Local energies for hard-core bosons on a graph of six sites and eight bonds

The bonds ⟨ij⟩ are 1–2, 2–3, 2–4, 2–5, 3–4, 3–5, 4–5, 5–6. N bosons, at most one to a site, have H = Σ [V nᵢnⱼ − t(bᵢ†bⱼ + bⱼ†bᵢ)]. Enclose the lowest eigenvalue E₀ for
  (a) N = 2; t = 3; V = 4
  (b) N = 2; t = 1 on 2–5 and 2 elsewhere; V = −1 on 1–2, 2–5, 5–6 and 8 elsewhere
  (c) N = 2; t = 1 on 1–2, 2–5, 5–6 and 2 elsewhere; V = 3 on 3–4 and 6 elsewhere

Bounds are rounded outwards (lower ones down, upper ones up). Percentages come from the rounded numbers as printed.

(a) No off-diagonal element is positive, so by Perron–Frobenius some ground state is nonnegative and has every symmetry. Up to the site permutations (3 4) and (1 6)(2 5), the amplitudes (with their weights) are ψ₁ on 110000 (2), ψ₂ on 101000 (4), ψ₃ on 100010 (2), ψ₄ on 100001 (1), ψ₅ on 011000 (4), ψ₆ on 010010 (1), ψ₇ on 001100 (1). The weight w counts the configurations that share an amplitude. H is symmetric for the squared norm Σ wψ², and ⟨H⟩ = Σ wψ(Hψ)/Σ wψ². On the amplitudes, H acts as
  (Hψ)₁ = 4ψ₁ − 6ψ₂ − 3ψ₃
  (Hψ)₂ = −3ψ₁ − 3ψ₂ − 3ψ₃ − 3ψ₅
  (Hψ)₃ = −3ψ₁ − 6ψ₂ − 3ψ₄ − 3ψ₆
  (Hψ)₄ = −6ψ₃
  (Hψ)₅ = −3ψ₂ − 2ψ₅ − 3ψ₆ − 3ψ₇
  (Hψ)₆ = −6ψ₃ − 12ψ₅ + 4ψ₆
  (Hψ)₇ = −12ψ₅ + 4ψ₇
The row sums are −5, −12, −15, −6, −11, −14, −8, so E₀ ≥ −15 (Gershgorin).

For any positive ψ, the lowest level is a weighted average of the entry-by-entry ratios Hψ/ψ, as the overlap of ψ with that nonnegative ground state shows. So the least ratio is a lower bound (Barta), while ⟨H⟩ is an upper bound. ψ = (2, 3, 4, 2, 3, 4, 3) gives Hψ = (−22, −36, −42, −24, −36, −44, −24), with ratios −11, −12, −10.5, −12, −12, −11, −8. The least gives E₀ ≥ −12, and ⟨H⟩ = (−88 − 432 − 336 − 48 − 432 − 176 − 72)/(8 + 36 + 32 + 4 + 36 + 16 + 9) = −528/47 ≤ −11.2340.

ψ = (10, 15, 18, 10, 14, 18, 11) gives Hψ = (−104, −171, −204, −108, −160, −204, −124), with ratios of about −10.4, −11.4, −11.33, −10.8, −11.43, −11.33, −11.27. The least gives E₀ ≥ −80/7 ≥ −11.4286, and ⟨H⟩ = (−2080 − 10260 − 7344 − 1080 − 8960 − 3672 − 1364)/(200 + 900 + 648 + 100 + 784 + 324 + 121) ≤ −11.2967.

ψ = (44, 70, 83, 44, 67, 85, 53) gives Hψ = (−493, −792, −939, −498, −758, −962, −592), with ratios of about −11.20, −11.31, −11.31, −11.32, −11.31, −11.32, −11.17. The least gives E₀ ≥ −249/22 ≥ −11.3182, and ⟨H⟩ = (−43384 − 221760 − 155874 − 21912 − 203144 − 81770 − 31376)/(3872 + 19600 + 13778 + 1936 + 17956 + 7225 + 2809) ≤ −11.3019.

Hence −11.3182 ≤ E₀ ≤ −11.3019, a gap of 0.14% of the trial energy's depth below the best unsymmetrized configuration (at 0). Numerically (uncertified) E₀ ≈ −11.3020, so the lower bound has over 99% of the slack.

(b) Now
  (Hψ)₁ = −ψ₁ − 4ψ₂ − ψ₃
  (Hψ)₂ = −2ψ₁ − 2ψ₂ − 2ψ₃ − 2ψ₅
  (Hψ)₃ = −ψ₁ − 4ψ₂ − 2ψ₄ − 2ψ₆
  (Hψ)₄ = −4ψ₃
  (Hψ)₅ = −2ψ₂ + 5ψ₅ − 2ψ₆ − 2ψ₇
  (Hψ)₆ = −4ψ₃ − 8ψ₅ − ψ₆
  (Hψ)₇ = −8ψ₅ + 8ψ₇
The row sums are −6, −8, −9, −4, −1, −13, 0, so E₀ ≥ −13.

ψ = (4, 4, 5, 3, 2, 6, 2) gives Hψ = (−25, −30, −38, −20, −14, −42, 0), with ratios of about −6.25, −7.5, −7.6, −6.67, −7, −7, 0. The least gives E₀ ≥ −38/5 = −7.6, and ⟨H⟩ = (−200 − 480 − 380 − 60 − 112 − 252)/(32 + 64 + 50 + 9 + 16 + 36 + 4) = −1484/211 ≤ −7.0331.

ψ = (11, 13, 17, 10, 6, 19, 4) gives Hψ = (−80, −94, −121, −68, −42, −135, −16), with ratios of about −7.27, −7.23, −7.12, −6.8, −7, −7.11, −4. The least gives E₀ ≥ −80/11 ≥ −7.2728, and ⟨H⟩ = (−1760 − 4888 − 4114 − 680 − 1008 − 2565 − 64)/(242 + 676 + 578 + 100 + 144 + 361 + 16) ≤ −7.1228.

ψ = (55, 64, 82, 46, 28, 90, 15) gives Hψ = (−393, −458, −583, −328, −198, −642, −104), with ratios of about −7.15, −7.16, −7.11, −7.13, −7.07, −7.13, −6.93. The least gives E₀ ≥ −229/32 ≥ −7.1563, and ⟨H⟩ = (−43230 − 117248 − 95612 − 15088 − 22176 − 57780 − 1560)/(6050 + 16384 + 13448 + 2116 + 3136 + 8100 + 225) ≤ −7.1310.

Hence −7.1563 ≤ E₀ ≤ −7.1310, a gap of 0.41% of the trial energy's depth below the best unsymmetrized configuration (at −1). Numerically E₀ ≈ −7.1311, so the lower bound has over 99% of the slack.

(c) Now
  (Hψ)₁ = 6ψ₁ − 4ψ₂ − ψ₃
  (Hψ)₂ = −2ψ₁ − 2ψ₂ − 2ψ₃ − ψ₅
  (Hψ)₃ = −ψ₁ − 4ψ₂ − ψ₄ − ψ₆
  (Hψ)₄ = −2ψ₃
  (Hψ)₅ = −ψ₂ + 3ψ₅ − 2ψ₆ − 2ψ₇
  (Hψ)₆ = −2ψ₃ − 8ψ₅ + 6ψ₆
  (Hψ)₇ = −8ψ₅ + 3ψ₇
The row sums are 1, −7, −7, −2, −2, −4, −5, so E₀ ≥ −7.

ψ = (3, 6, 6, 3, 2, 3, 2) gives Hψ = (−12, −32, −33, −12, −10, −10, −10), with ratios of about −4, −5.33, −5.5, −4, −5, −3.33, −5. The least gives E₀ ≥ −11/2 = −5.5, and ⟨H⟩ = (−72 − 768 − 396 − 36 − 80 − 30 − 20)/(18 + 144 + 72 + 9 + 16 + 9 + 4) = −701/136 ≤ −5.1544.

ψ = (9, 20, 20, 8, 6, 8, 6) gives Hψ = (−46, −104, −105, −40, −30, −40, −30), with ratios of about −5.11, −5.2, −5.25, −5, −5, −5, −5. The least gives E₀ ≥ −21/4 = −5.25, and ⟨H⟩ = (−828 − 8320 − 4200 − 320 − 720 − 320 − 180)/(162 + 1600 + 800 + 64 + 144 + 64 + 36) = −7444/1435 ≤ −5.1874.

ψ = (39, 87, 88, 34, 25, 34, 25) gives Hψ = (−202, −453, −455, −176, −130, −172, −125), with ratios of about −5.18, −5.21, −5.17, −5.18, −5.2, −5.06, −5. The least gives E₀ ≥ −151/29 ≥ −5.2069, and ⟨H⟩ = (−15756 − 157644 − 80080 − 5984 − 13000 − 5848 − 3125)/(3042 + 30276 + 15488 + 1156 + 2500 + 1156 + 625) ≤ −5.1884.

Hence −5.2069 ≤ E₀ ≤ −5.1884, a gap of 0.36% of the trial energy's depth below the best unsymmetrized configuration (at 0). Numerically E₀ ≈ −5.1886, so the lower bound has 99% of the slack.